Which operators carry a lower bound: 4 electrons in 5 orbitals of the cation [CH2+]C=[SiH2]

The cation C₂H₅Si⁺ (SMILES [CH2+]C=[SiH2], with its heavy atoms numbered from the left). Bond lengths in Å: C1–C2 1.34; C1–H5 1.08. We keep 4 electrons in 5 localized RHF/6-31G orbitals, and freeze the other 26. Filled in the mean field: 1 = σ(C1–H5), 2 = π(C1–C2). Empty: 3 = p(Si), 4 = π*(C1–C2), 5 = σ*(C1–H5).

Let a_p and b_p remove an up and a down electron from orbital p, and E_pq = a_p†a_q + b_p†b_q. Then H = Σ h_pq E_pq + ½ Σ (pq|rs) (E_pq E_rs − δ_qr E_ps) is defined by these rounded integrals, with h_pq = h_qp and (pq|rs) = (qp|rs) = (rs|pq). Any others are set to zero. That can drop small repulsion integrals, apart from their mean field, which we add to h. With that and the rounding, this H is only a model of the active space. Energies are in millihartree.
h11 = −2254, h22 = −1665, h33 = −1008, h44 = −1546, h55 = −1327, h15 = −120, h23 = 160, h24 = −169, h34 = 93
(11|11) = 700, (11|22) = 333, (11|33) = 184, (11|44) = 429, (11|55) = 647, (22|22) = 415, (22|33) = 251, (22|44) = 433, (22|55) = 326, (33|33) = 355, (33|44) = 227, (33|55) = 181, (44|44) = 509, (44|55) = 418, (55|55) = 651
(12|12) = 13, (14|14) = 31, (15|15) = 160, (23|23) = 39, (24|24) = 123, (25|25) = 8, (34|34) = 16, (45|45) = 21
(11|15) = 7, (11|23) = −50, (11|24) = 108, (11|34) = −28, (22|15) = 61, (22|23) = −64, (22|24) = −27, (22|34) = 18, (33|15) = 12, (33|23) = 33, (33|24) = −38, (33|34) = 9, (44|15) = 97, (44|23) = −80, (44|24) = 32, (44|34) = 2, (55|15) = −18, (55|23) = −50, (55|24) = 101, (55|34) = −26
(12|13) = −4, (12|14) = 20, (12|25) = 9, (12|35) = −3, (12|45) = 14, (13|14) = −5, (13|25) = −2, (13|45) = −4, (14|25) = 13, (14|35) = −4, (14|45) = 23, (15|23) = −19, (15|24) = 34, (15|34) = −9, (23|24) = 3, (23|34) = −7, (24|34) = −41, (25|35) = −2, (25|45) = 12, (35|45) = −4

E₀ is the lowest energy of this finite-basis H for 4 electrons with total spin 0. ⟨H⟩ is linear in the moments γ_pq = ⟨E_pq⟩ and Γ(pq|rs) = ⟨E_pq E_rs⟩ − δ_qr γ_ps, the spin-free one- and two-electron reduced density matrices (RDMs). As H is real, we can take the state to be real, with γ_pq = γ_qp and Γ(pq|rs) = Γ(rs|pq) = Γ(qp|sr). Minimizing ⟨H⟩ over all values of the moments that meet a chosen set of necessary conditions is a semidefinite program, and gives a lower bound (the variational 2-RDM method, or bootstrap).

Our operators are the excitations E_pq, the triplet excitations M_pq = √6 b_p†a_q, the singlet pairs S_pq = b_q a_p + b_p a_q, the triplet pairs T_pq = √6 a_q a_p, the hole pairs S† and T†, and c_p = √2 a_p and c†. The square roots only clear fractions. Averaging a state over all directions of its spin leaves γ and Γ unchanged, so we always do so, for trial states too. Then γ and Γ determine the averages of our operators' products. Normal ordering gives
⟨E_pq†E_rs⟩ = δ_pr γ_qs + Γ(qp|rs)
⟨M_pq†M_rs⟩ = 3δ_pr γ_qs − Γ(qp|rs) − 2Γ(qs|rp)
⟨S_pq†S_rs⟩ = Γ(pr|qs) + Γ(ps|qr)
⟨T_pq†T_rs⟩ = Γ(pr|qs) − Γ(ps|qr)
For holes, add 2δ_pq w_rs + 2δ_rs w_pq − δ_ps w_rq − δ_rq w_ps to each Γ(pq|rs), where w = δ − γ.

The N-representability conditions that we impose are:
- Sum rules, two for the number of electrons and one for the total spin: Σ γ_pp = 4, Σ_r Γ(pq|rr) = 3γ_pq and Σ_r Γ(pr|rq) = 0.
- Box bounds: 0 ≤ γ_pp ≤ 2, 0 ≤ Γ(pp|qq) ≤ 4, and any other γ is within ±1 and Γ within ±2.
- ⟨A†A⟩ ≥ 0 for each single operator A above.
- The square O†O has ⟨O†O⟩ ≥ 0 for every real combination O of the operators in a chosen basis, so that their moment matrix ⟨A†B⟩ is positive semidefinite. It has a block for each type of operator, and the constant 1 counts as type E. Complete blocks give the P (S, T), Q (S†, T†) and G (E, M) conditions.

This H is small enough to diagonalize, so we do that first. To make a trial state, we take the main kets of the exact lowest state, and optimize and round their amplitudes. This trial state, which we don't normalize, gives an upper bound. In its kets, pq creates the singlet pair a_p†b_q† + a_q†b_p†, and pp creates a_p†b_p†.
ψ = 500|11 22⟩ − 90|11 44⟩ − 44|22 55⟩ − 23|11 33⟩ + 13|11 24⟩ − 10|22 44⟩ + 9|12 45⟩ + 8|44 55⟩ + 7|11 34⟩ − 6|11 23⟩ + 6|15 23⟩ − 3|15 24⟩ + 3|15 44⟩ + 2|22 34⟩
Its energy is U ≈ −5458.742, and its correlation energy, counted from its first ket, is 42. The orbitals hold 1.98, 1.93, 0.01, 0.07 and 0.02 electrons, each rounded separately. By the gap we mean U minus the lower bound, and by a gain or loss a rise or fall of the lower bound. We also use E₀ to judge our progress and decide when to stop.

We start with all 111 operators in the basis. The bound is then −5460.899, and the gap is 2.157. Adding the T1 and T2 conditions as well, ⟨O†O + OO†⟩ ≥ 0 for every cubic O, would leave 0.283. The question is which of our operators the bound needs, if we let the gap grow to a limit of about 9.2. Choices are made before rounding, and ties or very near ties are broken arbitrarily. Gains, losses and computed bounds follow from the rounded gaps, so a very small gain or loss shows as zero. Moments, matrix entries, weights and other diagnostics are each rounded from unrounded values, so they can disagree in the last digits, or show as zero when small. Numbers are computed in floating point unless they are called proved. Proved bounds are rounded outwards, and the windows between them come from the printed numbers, as do percentages. By the minimizer we mean the optimal moments, taken near their analytic centre if they aren't unique.

Leaving aside the smallest blocks:
block | operators | gap without it | gap with no other block
E | 26 | 29.73 | 44.7
M | 25 | 4.47 | 548
S | 15 | 8.30 | 1352
S† | 15 | 3.12 | 1608
T | 10 | 2.463 | 5209
T† | 10 | 2.157 | 5209

The dual solution is a certificate: it writes ⟨H⟩ as the bound plus nonnegative terms, such as weighted squares. A term's slack is its value in ψ, so the slacks add up to the gap and show where the bound, or ψ, falls short. In a tight certificate, an operator's square can therefore have a large weight only if the operator nearly annihilates ψ. A certificate's split into squares isn't unique, so squares that we quote in different places can come from different splits.

These are some of the certificate's main squares:
weight | operator | slack
426 | E15 + 0.15 E44 + 0.1 E51 + 0.09 E24 + … | 0.23
101 | E55 + 0.99 E11 + 0.84 E24 − 1.7 + … | 0.24
88 | S33 + 0.46 S23 + 0.09 S44 + 0.08 S22 + … | 0.06
82 | S11† + 0.14 S22† + 0.1 S24† + 0.09 S55† + … | 0.08
55 | S44 − 0.41 S23 + 0.3 S34 + 0.18 S55 + … | 0.04
54 | M15 − 0.28 M44 − 0.18 M23 − 0.15 M22 + … | 0.07
42 | M24 + 0.33 M23 − 0.28 M11 + 0.24 M22 + … | 0.08
To see why E15 and E51 go together, note that E15|22 55⟩ = E51|11 22⟩. These kets have amplitudes −44 and 500 in ψ, so they cancel in E15 + 0.088 E51. Its square averages to 0.0030 in ψ, against 0.018 for E15 alone.
The sum E11 + E55 counts the electrons in σ(C1–H5) and σ*(C1–H5) together, and that number fluctuates much less than its parts: its variance is 0.0016 in ψ, against 0.033 for E55 alone.
Note that S33|11 33⟩ = S22|11 22⟩. These kets have amplitudes −23 and 500 in ψ, so they cancel in S33 + 0.046 S22. Its square averages to 0.000066 in ψ, against 0.0081 for S33 alone.

We first remove the whole of blocks T†, c and c†, which leaves a gap of 2.157. We then try removing each operator in turn, and drop E31, E33, E35, M12, M13, M14, M21, M25, M31, M33, M35, M41, M45, M52, M53, M54, M55, S13, S14, S25, S35, S12†, S13†, S14†, S15†, S25†, S35†, S45†, T12, T13, T14, T25, T34, T35 and T45, which add little. That leaves a gap of 2.201. From here we remove one operator at a time. Removing an operator is like adding an infinite ε to its diagonal entry in the moment matrix. As ε grows, the bound falls at the rate Z, the operator's diagonal entry in the certificate's Gram matrix. But Z shrinks as other operators take over, at first over the range r = −Z/(dZ/dε). So Zr is a rough guide to the loss. It is usually too low, and far too low if the others can't take over fully. One extra solve gives Z and r for every operator, from the interior-point solver's Hessian on the central path at a barrier weight of gap/200. The first time, we try every removal by solving again. After that we try the four with the least Zr, five at random, and those that lost least when last tried. We take the one that loses least, and the tables show it with a random sample of the others that we tried.

Next we remove these, with the gap after each: S33† → 2.206; S23† → 2.221.

With 54 operators left, the gap is 2.221. We try 11 removals, and show 6.
operator | Z | r | Zr | loss
E22 | 8.0 | 0.032 | 0.26 | 2.72
E25 | 14 | 0.0056 | 0.078 | 0.166
E43 | 11 | 0.0035 | 0.039 | 0.058
E52 | 0.043 | 0.87 | 0.037 | 0.073
S24† | 2.2 | 0.016 | 0.035 | 0.130
T24 | 14 | 0.0068 | 0.10 | 0.316
We remove E43, which moves an electron from p(Si) to π*(C1–C2).
The new minimizer has Γ(15|34) = 0.005 (0.001 in ψ; coefficient −18 in ⟨H⟩, counting every term with this moment). For A = E43, B = E15, C = E34 and D = E51,
⟨A†A⟩ = γ33 + Γ(34|43) = 0.0071
⟨A†B⟩ = Γ(15|34) = 0.0054, ⟨B†B⟩ = γ55 + Γ(15|51) = 0.0207
⟨A†C⟩ = Γ(34|34) = 0.0187, ⟨B†C⟩ = Γ(15|43) = 0.0008, ⟨C†C⟩ = γ44 + Γ(34|43) = 0.070
⟨A†D⟩ = Γ(15|43) = 0.001, ⟨B†D⟩ = Γ(15|15) = −0.184, ⟨C†D⟩ = Γ(15|34) = 0.005, ⟨D†D⟩ = γ11 + Γ(15|51) = 1.98
So O = A − 0.9B − 0.2C − 0.1D has ⟨O†O⟩ = −0.0036, against 0.0038 in ψ.

With 53 operators left, the gap is 2.279. We try 17 removals, and show 8.
operator | Z | r | Zr | loss
E25 | 15 | 0.0063 | 0.095 | 0.203
E41 | 0.10 | 0.85 | 0.085 | 0.164
E52 | 0.057 | 1.0 | 0.057 | 0.115
M34 | 1.1 | 0.057 | 0.063 | 0.124
S12 | 0.12 | 0.72 | 0.086 | 0.067
S22† | 2.9 | 0.017 | 0.049 | 0.612
S34† | 0.053 | 2.1 | 0.11 | 0.116
T23 | 42 | 0.0073 | 0.31 | 0.326
We remove S12, which takes a singlet pair from σ(C1–H5) and π(C1–C2).
The new minimizer has Γ(45|54) = −0.004 (0.001 in ψ; coefficient 21 in ⟨H⟩) and Γ(14|25) = −0.056 (−0.024 in ψ; coefficient 26 in ⟨H⟩). For A = S45 and B = S12,
⟨A†A⟩ = Γ(44|55) + Γ(45|54) = 0.0033
⟨A†B⟩ = Γ(14|25) + Γ(15|24) = −0.118, ⟨B†B⟩ = Γ(11|22) + Γ(12|21) = 1.91
So O = A + 0.06B has ⟨O†O⟩ = −0.0040, against 0.0011 in ψ.

Next we remove S45, which leaves a gap of 2.346.

With 51 operators left, the gap is 2.346. We try 11 removals, and show 6.
operator | Z | r | Zr | loss
E34 | 0.37 | 0.076 | 0.028 | 0.267
M34 | 1.7 | 0.077 | 0.13 | 0.234
S22 | 1.6 | 0.21 | 0.34 | 4.43
S22† | 3.3 | 0.012 | 0.040 | 0.575
S24† | 1.9 | 0.013 | 0.025 | 0.054
S34† | 0.048 | 2.0 | 0.10 | 0.100
We remove S24†, which puts a singlet pair into π(C1–C2) and π*(C1–C2).
The new minimizer has Γ(12|14) = −0.003 (0.001 in ψ; coefficient 40 in ⟨H⟩) and Γ(15|15) = −0.185 (−0.174 in ψ; coefficient 160 in ⟨H⟩). For A = S11†, B = S24†, C = S55† and D = S44†,
⟨A†A⟩ = 4 − 4γ11 + 2Γ(11|11) = 0.0383
⟨A†B⟩ = 2Γ(12|14) = −0.0054, ⟨B†B⟩ = 2 − γ22 − γ44 + Γ(22|44) + Γ(24|42) = 0.011
⟨A†C⟩ = 2Γ(15|15) = −0.370, ⟨B†C⟩ = 2Γ(25|45) = 0.003, ⟨C†C⟩ = 4 − 4γ55 + 2Γ(55|55) = 3.96
⟨A†D⟩ = 2Γ(14|14) = −0.116, ⟨B†D⟩ = −2γ24 + 2Γ(24|44) = −0.108, ⟨C†D⟩ = 2Γ(45|45) = 0.00, ⟨D†D⟩ = 4 − 4γ44 + 2Γ(44|44) = 3.85
So O = A + 0.7B + 0.1C + 0.05D has ⟨O†O⟩ = −0.0074, against 0.0053 in ψ.

With 50 operators left, the gap is 2.400. We try 12 removals, and show 7.
operator | Z | r | Zr | loss
E23 | 8.4 | 0.0026 | 0.022 | 1.41
E34 | 0.38 | 0.077 | 0.029 | 0.291
M22 | 3.1 | 0.015 | 0.047 | 0.060
S15 | 27 | 0.0045 | 0.12 | 1.02
S24 | 48 | 0.0029 | 0.14 | 0.300
S22† | 2.7 | 0.015 | 0.041 | 0.522
S34† | 0.043 | 2.2 | 0.095 | 0.086
We remove M22, which flips the spin in π(C1–C2).
The new minimizer has Γ(23|23) = −0.104 (−0.088 in ψ; coefficient 39 in ⟨H⟩) and γ34 = −0.0101 (−0.0075 in ψ; coefficient 186 in ⟨H⟩). For A = M23, B = M22, C = M24 and D = M32,
⟨A†A⟩ = 3γ33 − 2Γ(22|33) − Γ(23|32) = 0.0196
⟨A†B⟩ = 3γ23 − 3Γ(22|23) = −0.0005, ⟨B†B⟩ = 3γ22 − 3Γ(22|22) = 0.018
⟨A†C⟩ = 3γ34 − 2Γ(22|34) − Γ(23|42) = −0.0258, ⟨B†C⟩ = 3γ24 − 3Γ(22|24) = −0.035, ⟨C†C⟩ = 3γ44 − 2Γ(22|44) − Γ(24|42) = 0.204
⟨A†D⟩ = −3Γ(23|23) = 0.312, ⟨B†D⟩ = −3Γ(22|23) = 0.066, ⟨C†D⟩ = −3Γ(23|24) = −0.10, ⟨D†D⟩ = 3γ22 − 2Γ(22|33) − Γ(23|32) = 5.77
So O = A + 0.5B + 0.2C − 0.06D has ⟨O†O⟩ = −0.0038, against 0.0030 in ψ.

Next we remove E52, which leaves a gap of 2.595.

With 48 operators left, the gap is 2.595. We try 11 removals, and show 9.
operator | Z | r | Zr | loss
E13 | 21 | 0.0055 | 0.12 | 0.228
E25 | 23 | 0.016 | 0.37 | 0.91
E34 | 0.67 | 0.067 | 0.045 | 0.43
E53 | 10 | 0.014 | 0.14 | 3.56
M11 | 5.2 | 0.011 | 0.057 | 0.209
M42 | 1.1 | 0.38 | 0.42 | 3.15
S55 | 41 | 0.013 | 0.53 | 1.36
S22† | 2.9 | 0.014 | 0.041 | 0.56
S34† | 0.051 | 2.2 | 0.11 | 0.133
We remove S34†, which puts a singlet pair into p(Si) and π*(C1–C2).
The new minimizer has Γ(13|14) = 0.042 (0.008 in ψ; coefficient −10 in ⟨H⟩) and Γ(15|15) = −0.185 (−0.174 in ψ; coefficient 160 in ⟨H⟩). For A = S11†, B = S55†, C = S34† and D = S44†,
⟨A†A⟩ = 4 − 4γ11 + 2Γ(11|11) = 0.0387
⟨A†B⟩ = 2Γ(15|15) = −0.370, ⟨B†B⟩ = 4 − 4γ55 + 2Γ(55|55) = 3.96
⟨A†C⟩ = 2Γ(13|14) = 0.084, ⟨B†C⟩ = 2Γ(35|45) = −0.01, ⟨C†C⟩ = 2 − γ33 − γ44 + Γ(33|44) + Γ(34|43) = 1.93
⟨A†D⟩ = 2Γ(14|14) = −0.120, ⟨B†D⟩ = 2Γ(45|45) = 0.00, ⟨C†D⟩ = −2γ34 + 2Γ(34|44) = 0.01, ⟨D†D⟩ = 4 − 4γ44 + 2Γ(44|44) = 3.85
So O = A + 0.1B − 0.04C + 0.03D has ⟨O†O⟩ = −0.0030, against 0.0032 in ψ.

With 47 operators left, the gap is 2.728. We try 11 removals, and show 5.
operator | Z | r | Zr | loss
E15 | 420 | 0.043 | 18 | 51.5
E23 | 9.4 | 0.0027 | 0.025 | 1.58
E44 | 13 | 0.11 | 1.4 | 39.2
M11 | 4.5 | 0.011 | 0.050 | 0.194
M34 | 1.6 | 0.084 | 0.13 | 0.29
We remove M11, which flips the spin in σ(C1–H5).
The new minimizer has Γ(11|34) = 0.030 (−0.01 in ψ; coefficient −56 in ⟨H⟩), γ11 = 1.979, γ33 = 0.008, Γ(11|11) = 1.977, Γ(13|41) = 0.009, Γ(33|44) = 0.002 and Γ(34|43) = 0.001. For O = M11 + 0.9 M43,
⟨O†O⟩ = [3γ11 − 3Γ(11|11)] + 0.81[3γ33 − 2Γ(33|44) − Γ(34|43)] − 1.8[Γ(11|34) + 2Γ(13|41)] = 0.006 + 0.015 − 0.086 = −0.065, against 0.017 in ψ.

Next we remove E54, which leaves a gap of 3.15.

With 45 operators left, the gap is 3.15. We try 14 removals, and show 6.
operator | Z | r | Zr | loss
E41 | 0.33 | 1.4 | 0.46 | 0.80
M24 | 23 | 0.010 | 0.23 | 1.01
M32 | 0.071 | 2.3 | 0.16 | 0.19
S15 | 23 | 0.0046 | 0.11 | 1.12
S24 | 25 | 0.0036 | 0.090 | 48.0
T15 | 113 | 0.0031 | 0.35 | 0.82
We remove M32, which moves an electron from π(C1–C2) to p(Si) and flips its spin. That makes E11 matter more: its loss rises from 149.7 to 194.8.
The new minimizer has Γ(23|23) = −0.122 (−0.088 in ψ; coefficient 39 in ⟨H⟩). For A = M23, B = M32 and C = M42,
⟨A†A⟩ = 3γ33 − 2Γ(22|33) − Γ(23|32) = 0.0195
⟨A†B⟩ = −3Γ(23|23) = 0.365, ⟨B†B⟩ = 3γ22 − 2Γ(22|33) − Γ(23|32) = 5.76
⟨A†C⟩ = −3Γ(23|24) = −0.13, ⟨B†C⟩ = −2Γ(22|34) − Γ(23|42) = 0.01, ⟨C†C⟩ = 3γ22 − 2Γ(22|44) − Γ(24|42) = 5.75
So O = A − 0.06B + 0.02C has ⟨O†O⟩ = −0.0065, against 0.0015 in ψ.

With 44 operators left, the gap is 3.34. We try 13 removals, and show 8.
operator | Z | r | Zr | loss
E34 | 2.7 | 0.10 | 0.27 | 36.0
E44 | 14 | 0.089 | 1.2 | 106.2
M23 | 2.3 | 0.048 | 0.11 | 8.38
M43 | 14 | 0.015 | 0.21 | 5.23
M51 | 0.79 | 1.7 | 1.3 | 10.57
S55† | 0.40 | 1.1 | 0.44 | 0.55
T23 | 37 | 0.0060 | 0.22 | 0.36
T24 | 21 | 0.012 | 0.25 | 0.62
We remove T23, which takes a triplet pair from π(C1–C2) and p(Si).
The new minimizer has Γ(12|53) = 0.011 (0.000 in ψ; coefficient −6 in ⟨H⟩), Γ(13|52) = −0.007 (0.000 in ψ; coefficient −4 in ⟨H⟩), Γ(11|55) = 0.001, Γ(15|51) = 0.001, Γ(22|33) = 0.003 and Γ(23|32) = 0.003. For O = T15 − T23,
⟨O†O⟩ = [Γ(11|55) − Γ(15|51)] + [Γ(22|33) − Γ(23|32)] − 2[Γ(12|53) − Γ(13|52)] = 0.000 + 0.000 − 0.036 = −0.036, against 0.0011 in ψ.

With 43 operators left, the gap is 3.70. We try 11 removals, and show 7.
operator | Z | r | Zr | loss
E23 | 10 | 0.019 | 0.19 | 4.65
E53 | 33 | 0.031 | 1.0 | 4.65
M23 | 1.7 | 0.076 | 0.13 | 8.33
M34 | 0.80 | 0.060 | 0.048 | 1.71
S22† | 4.0 | 0.021 | 0.084 | 0.56
S55† | 0.28 | 1.2 | 0.34 | 0.44
T24 | 12 | 0.020 | 0.24 | 0.59
We remove S55†, which puts a singlet pair into σ*(C1–H5).
The new minimizer has Γ(14|14) = −0.09 (−0.04 in ψ; coefficient 31 in ⟨H⟩) and Γ(25|25) = −0.06 (0.00 in ψ; coefficient 8 in ⟨H⟩). For A = S11†, B = S22†, C = S44† and D = S55†,
⟨A†A⟩ = 4 − 4γ11 + 2Γ(11|11) = 0.036
⟨A†B⟩ = 2Γ(12|12) = 0.012, ⟨B†B⟩ = 4 − 4γ22 + 2Γ(22|22) = 0.138
⟨A†C⟩ = 2Γ(14|14) = −0.179, ⟨B†C⟩ = 2Γ(24|24) = −0.69, ⟨C†C⟩ = 4 − 4γ44 + 2Γ(44|44) = 3.86
⟨A†D⟩ = 2Γ(15|15) = −0.37, ⟨B†D⟩ = 2Γ(25|25) = −0.12, ⟨C†D⟩ = 2Γ(45|45) = 0.04, ⟨D†D⟩ = 4 − 4γ55 + 2Γ(55|55) = 3.96
So O = A + 0.7B + 0.2C + 0.1D has ⟨O†O⟩ = −0.040, against 0.018 in ψ.

With 42 operators left, the gap is 4.14. We try 11 removals, and show 6.
operator | Z | r | Zr | loss
E23 | 7.8 | 0.019 | 0.15 | 4.65
M23 | 1.5 | 0.080 | 0.12 | 8.24
M44 | 42 | 0.032 | 1.3 | 2.02
S33 | 103 | 0.16 | 16 | 8.68
S22† | 7.6 | 0.028 | 0.21 | 0.34
S44† | 0.39 | 0.66 | 0.26 | 0.34
We remove S22†, which puts a singlet pair into π(C1–C2).
The new minimizer has Γ(12|12) = −0.015 (0.007 in ψ; coefficient 13 in ⟨H⟩), Γ(14|14) = −0.10 (−0.04 in ψ; coefficient 31 in ⟨H⟩), Γ(22|22) = 1.911 (1.925 in ψ), γ11 = 1.975, γ22 = 1.922, γ44 = 0.07, Γ(11|11) = 1.965, Γ(24|24) = −0.347 and Γ(44|44) = 0.07. For O = S22† + 0.9 S11† + 0.2 S44†,
⟨O†O⟩ = [4 − 4γ22 + 2Γ(22|22)] + 0.81[4 − 4γ11 + 2Γ(11|11)] + 0.04[4 − 4γ44 + 2Γ(44|44)] + 3.6Γ(12|12) + 0.8Γ(24|24) + 0.72Γ(14|14) = 0.134 + 0.024 + 0.154 − 0.054 − 0.278 − 0.072 = −0.092, against 0.036 in ψ.

Next we remove these, with the gap after each: S11† → 4.48; S44† → 4.48.

With 39 operators left, the gap is 4.48. We try 13 removals, and show 7.
operator | Z | r | Zr | loss
E24 | 106 | 0.038 | 4.0 | 79.3
M23 | 1.9 | 0.058 | 0.11 | 7.96
M34 | 0.89 | 0.063 | 0.056 | 1.70
M43 | 12 | 0.023 | 0.28 | 5.39
S15 | 22 | 0.0051 | 0.11 | 0.86
S22 | 4.1 | 1.8 | 7.4 | 26.9
T15 | 84 | 0.0045 | 0.38 | 0.34
We remove T15, which takes a triplet pair from σ(C1–H5) and σ*(C1–H5).

Next we remove T24, which leaves a gap of 4.82.

With 37 operators left, the gap is 4.82. We try 10 removals, and show 8.
operator | Z | r | Zr | loss
E12 | 16 | 0.083 | 1.3 | 18.96
E22 | 8.7 | 0.10 | 0.87 | 196.4
E25 | 34 | 0.012 | 0.41 | 1.18
M15 | 114 | 0.069 | 7.9 | 10.62
M24 | 8.2 | 0.020 | 0.16 | 0.44
M34 | 0.94 | 0.064 | 0.060 | 1.56
S11 | 0.76 | 2.1 | 1.6 | 3.90
S15 | 40 | 0.0061 | 0.24 | 1.00
We remove M24, which moves an electron from π*(C1–C2) to π(C1–C2) and flips its spin.

With 36 operators left, the gap is 5.26. We try 10 removals, and show 8.
operator | Z | r | Zr | loss
1 | 583 | 0.0042 | 2.4 | 20.04
E22 | 9.2 | 0.10 | 0.92 | 196.4
E23 | 10 | 0.014 | 0.14 | 4.86
E25 | 20 | 0.015 | 0.30 | 0.99
E41 | 0.43 | 1.2 | 0.52 | 0.84
S15 | 42 | 0.0045 | 0.19 | 0.80
S33 | 107 | 0.13 | 14 | 7.79
S34 | 47 | 0.030 | 1.4 | 2.81
We remove S15, which takes a singlet pair from σ(C1–H5) and σ*(C1–H5).

With 35 operators left, the gap is 6.06. We try 16 removals, and show 5.
operator | Z | r | Zr | loss
E21 | 8.8 | 0.26 | 2.3 | 85.1
E23 | 9.4 | 0.025 | 0.24 | 5.60
E41 | 0.88 | 1.9 | 1.7 | 17.04
M43 | 8.9 | 0.039 | 0.35 | 6.97
S34 | 44 | 0.034 | 1.5 | 2.07
We remove S34, which takes a singlet pair from p(Si) and π*(C1–C2). That makes the constant matter more: its loss rises from 31.1 to 150.0.

Every removal that we try now would take the gap past our limit, so we stop. A check of all the removals shows that the cheapest, of M42, would raise it to 11.75. We end with these 34 operators, for which the bound is −5466.87 and the gap is 8.13:
Block E: all but E31, E33, E35, E43, E52 and E54
Block M: M15, M23, M34, M42, M43, M44, M51
Block S: S11, S22, S23, S24, S33, S44, S55

Losses don't add. Two operators that can stand in for each other lose more together than the sum, and two that need each other lose less. We try a random 40 of the 389 pairs that share an orbital or a block. These are the three that lose most relative to the sum, the two that lose least, and three more at random:
A | B | without A | without B | without both
E11 | E51 | 441 | 10.13 | 484
E22 | E44 | 196.7 | 128.4 | 207.3
E22 | E55 | 196.7 | 459 | 669
E42 | S22 | 23.1 | 48.5 | 254.5
M15 | S11 | 13.46 | 6.57 | 26.0
M23 | M44 | 9.35 | 20.52 | 28.9
M34 | M51 | 13.11 | 13.46 | 40.2
M43 | S33 | 13.58 | 8.69 | 60.9

The sum-of-squares certificate for the conditions that we chose, rounded to rational numbers and verified in exact arithmetic, proves E₀ ≥ −5466.88. These are some of its main squares:
weight | operator | slack
461 | E15 + 0.14 E44 + 0.1 E22 − 0.18 + … | 0.3
204 | E11 + 0.96 E55 + 0.56 E24 − 1.87 + … | 1.5
116 | S44 + 0.19 S22 + 0.17 S24 − 0.15 S23 + … | 0.6
112 | M15 − 0.13 M44 − 0.09 M51 − 0.07 M23 + … | 0.5
96 | S33 + 0.49 S23 + 0.08 S22 − 0.03 S24 | 0.3
17 | E24 + 0.19 E42 + 0.16 E34 + 0.06 + … | 0.1
The sum E22 + E44 counts the electrons in π(C1–C2) and π*(C1–C2) together, and that number fluctuates much less than its parts: its variance is 0.011 in ψ, against 0.13 for E44 alone.

With the trial state, we have proved −5466.88 ≤ E₀ ≤ −5458.74, a window of 8.14, or 19% of ψ's correlation energy. Our earlier diagonalization gave E₀ ≈ −5459.02, so the lower bound is off by 7.86 and the upper by 0.28.